Delsarte–Yudin and Cohn–Woo three-point bounds for 47 particles on the sphere S³ with the Yukawa repulsion exp(−3r)/r

N = 47 classical particles lie on the unit sphere in ℝ⁴, and r is the chord between two. The energy E sums exp(−3r)/r over all 1081 pairs, and E₀ is its minimum.

Bounds are rounded outwards (lower ones down, upper ones up). The percentages that pairs and triples leave or close come from the printed bounds.

Write exp(−3r)/r as f(t), with t = x·y = 1 − r²/2. The zonal polynomials of S³ are P₁ = t, P₂ = (4t² − 1)/3, P₃ = 2t³ − t, P₄ = (16t⁴ − 12t² + 1)/5, P₅ = (16t⁵ − 16t³ + 3t)/3, P₆ = (64t⁶ − 80t⁴ + 24t² − 1)/7, … By the addition theorem, each structure factor S_k = 1 + (2/47) Σ_pairs P_k(t) is a sum of squares. For h = Σ c_k P_k,
E = 1104.5 c₀ − 23.5 h(1) + Σ_pairs (f − h) + 23.5 Σ_(k≥1) c_k S_k,
so E₀ ≥ 1104.5 c₀ − 23.5 h(1) if h ≤ f and c₁, c₂, … ≥ 0.

Where should h touch f? The uniform moments are ⟨t^j⟩ = 0, 1/4, 0, 1/8, 0, 5/64, 0, 7/128, … If S₁ to S_m vanished, a particle's 46 partners would have Σ t^j = 47⟨t^j⟩ − 1 = −1, 43/4, −1, 39/8, −1, 171/64, −1, 201/128, … up to j = m. Rule m, the Gauss or Radau quadrature for these sums, puts w partners at each root t of a polynomial. As f's derivatives are nonnegative, its Hermite interpolant there is an h ≤ f. Each has c_k ≥ 0, and proves E₀ ≥ 23.5 Σ w f. The last column is the rule's own 1 + Σ w P_(m+1)(t), which no real configuration can make negative. All entries are calculated from the unrounded t and w.
m | polynomial | t (w) | f(t) | lower bound | S_(m+1)
1 | 46t + 1 | −0.022 (46) | 0.009602 | 10.3 | −14
2 | (t + 1)(60t − 13) | −1 (9.01), 0.217 (36.99) | 0.001239, 0.01870 | 16.5 | −15
3 | 56t² + 4t − 13 | −0.519 (22.33), 0.447 (23.67) | 0.003076, 0.04061 | 24.19 | −7.4
4 | (t + 1)(78t² − 18t − 13) | −1 (3.11), −0.309 (24.78), 0.540 (18.1) | 0.001239, 0.004820, 0.05858 | 27.81 | −7.2
5 | 66t³ + 12t² − 29t − 2 | −0.728 (10.59), −0.068 (22.06), 0.614 (13.36) | 0.002035, 0.008536, 0.08158 | 30.53 | −3.5
6 | (t + 1)(432t³ − 42t² − 162t + 7) | −1 (1.31), −0.588 (13.49), 0.043 (19.69), 0.642 (11.51) | 0.001239, 0.002675, 0.01139, 0.09335 | 31.410 | −1.9
7 | 272t⁴ + 160t³ − 144t² − 60t + 7 | −0.866 (4.03), −0.471 (13.36), 0.097 (17.77), 0.651 (10.84) | 0.001575, 0.003398, 0.01320, 0.09780 | 31.639 | 2.5
At m = 8, the rule has a root outside (−1, 1). Rule 7 has S₉ = 5.7, S₁₀ = −1.1, S₁₁ = −1.8, S₁₂ = 1.8, S₁₃ = 0.66. Imposing S_k ≥ 0 up to k = 24 gives 31.697.

For an explicit h of degree 5, round the nodes to −0.7, −0.7, −0.1, −0.1, 0.6, 0.6 (doubled where h is tangent). Calculated unrounded and shown to 5 decimals, f's divided differences are
order 0: 0.00215, 0.00215, 0.00788, 0.00788, 0.0764, 0.0764
order 1: 0.00412, 0.00955, 0.01951, 0.0979, 0.35178
order 2: 0.00904, 0.0166, 0.11198, 0.36268
order 3: 0.01261, 0.07337, 0.35814
order 4: 0.04674, 0.21905
order 5: 0.13255
h = 0.00215 + 0.00412(t + 0.7) + 0.00904(t + 0.7)² + 0.01261(t + 0.7)²(t + 0.1) + 0.04674(t + 0.7)²(t + 0.1)² + 0.13255(t + 0.7)²(t + 0.1)²(t − 0.6)
= 0.00992 + 0.0217t + 0.01722t² + 0.06353t³ + 0.17929t⁴ + 0.13255t⁵
= 0.03664 + 0.09489 P₁ + 0.11376 P₂ + 0.09804 P₃ + 0.05603 P₄ + 0.02485 P₅.
Here f − h = (t + 0.7)²(t + 0.1)²(t − 0.6)² f⁽⁶⁾(ξ)/720 ≥ 0, h(1) = 0.42421 and E₀ ≥ 30.4.

Could real particles follow rule 7? Call its shells A, B, C, D. The polynomials ℓ_a = Σ ℓ_ak P_k that are 1 on shell a and 0 on the others are 0.0687 − 0.3655 P₁ + 0.3608 P₂ − 0.8666 P₃, 0.334 − 0.3367 P₁ + 0.3502 P₂ + 1.987 P₃, 0.3108 − 0.1221 P₁ − 1.696 P₂ − 1.6501 P₃, 0.2865 + 0.8243 P₁ + 0.985 P₂ + 0.5298 P₃. Sums of their products would be uniform averages, so a pair in shell c, at t, would carry 47 Σ ℓ_ak ℓ_bk P_k(t)/n_k − ℓ_a(1)δ_bc − ℓ_b(1)δ_ac triangles with the other sides a and b, where n_k = 1, 4, 9, 16 counts harmonics. The table uses the unrounded t and ℓ, and takes each triangle on one of its sides.
ab on c | Gram determinant | count
AA on A | −2.547 | −0.032
AB on A | −1.426 | 0.118
AC on A | −0.363 | −0.236
AD on A | 0.053 | 3.184
BB on A | −0.577 | −0.496
BC on A | 0.098 | 6.557
BD on A | 0.135 | 7.183
CC on A | 0.215 | 10.937
CD on A | −0.293 | 0.508
DD on A | −1.333 | −0.036
BB on B | 0.127 | 2.962
BC on B | 0.59 | 5.402
BD on B | 0.421 | 4.148
CC on B | 0.751 | 5.986
CD on B | 0.285 | 4.399
DD on B | −0.47 | 0.123
CC on C | 0.974 | 5.293
CD on C | 0.569 | 4.488
DD on C | 0.224 | 2.927
DD on D | 0.28 | 4.903
The count is negative for AA on A, AC on A, BB on A and DD on A. The count is positive, although a negative determinant forbids the triangle, for AB on A, CD on A and DD on B.

For three distinct particles x, y, z let u = x·y, v = x·z, p = y·z − uv and q = (1 − u²)(1 − v²). The zonal polynomials of the azimuths about x become Q₀ = 1, Q₁ = p, Q₂ = (3p² − q)/2, Q₃ = (5p³ − 3pq)/2, Q₄ = (35p⁴ − 30p²q + 3q²)/8, Q₅ = (63p⁵ − 70p³q + 15pq²)/8, … Averaged over triples, M_k[i, j] = 45⟨u^i v^j Q_k⟩ + ⟨u^(i+j) (1 − u²)^k⟩ is positive semidefinite, by the same addition theorem, and the Gram determinant requires q ≥ p². A semidefinite program adds this up to total degree D, and interval arithmetic verifies its bound.
D | moments | nearest shells t (w) with w > 0.06, uncertified | lower bound | seconds
14 | 146 | …, −0.51 (8.4), −0.12 (7.7), 0.16 (13), 0.63 (0.1), 0.66 (10.4) | no gain | 2.2
16 | 203 | …, −0.13 (6.8), 0.14 (12.8), 0.31 (1), 0.65 (8.2), 0.68 (2.3) | 31.719 | 7.8

The best of 1000 numerical descents has, numerically, 11 kinds of site, with t from −1 to 0.739. Its verified energy gives 31.719 ≤ E₀ ≤ 31.969. Pairs alone leave 0.85% of the upper bound. Triples close 0% of that at D = 14 and 8.1% at D = 16, leaving 0.78%.

At D = 16 the gain over pairs (uncertified) falls to 93% without M₀, 28% without M₁, 39% without M₂, 49% without M₃ and 90% without M₅. It stays above 95% without any one of q ≥ p² and M₄. These tests don't cover the other constraints. S₁ to S₁₀ are 0, 0.00018, 0, 0.00016, 0, 0.0025, 0, 3.4, 3.4, 0 in the relaxed optimum (where 0 means under 10⁻⁴) and 1.1×10⁻⁶, 0.00057, 0.00058, 0.012, 0.0023, 0.013, 0.15, 4.1, 1.4, 0.77 in the trial. On the trial, the certificate's slack comes from penalized triangles (65%), the S_k (12%), M₂ (8%) and smaller terms (15%). No pair's slack can exceed the gap, so interval bounds on it show that a ground state has every r ≥ 0.33.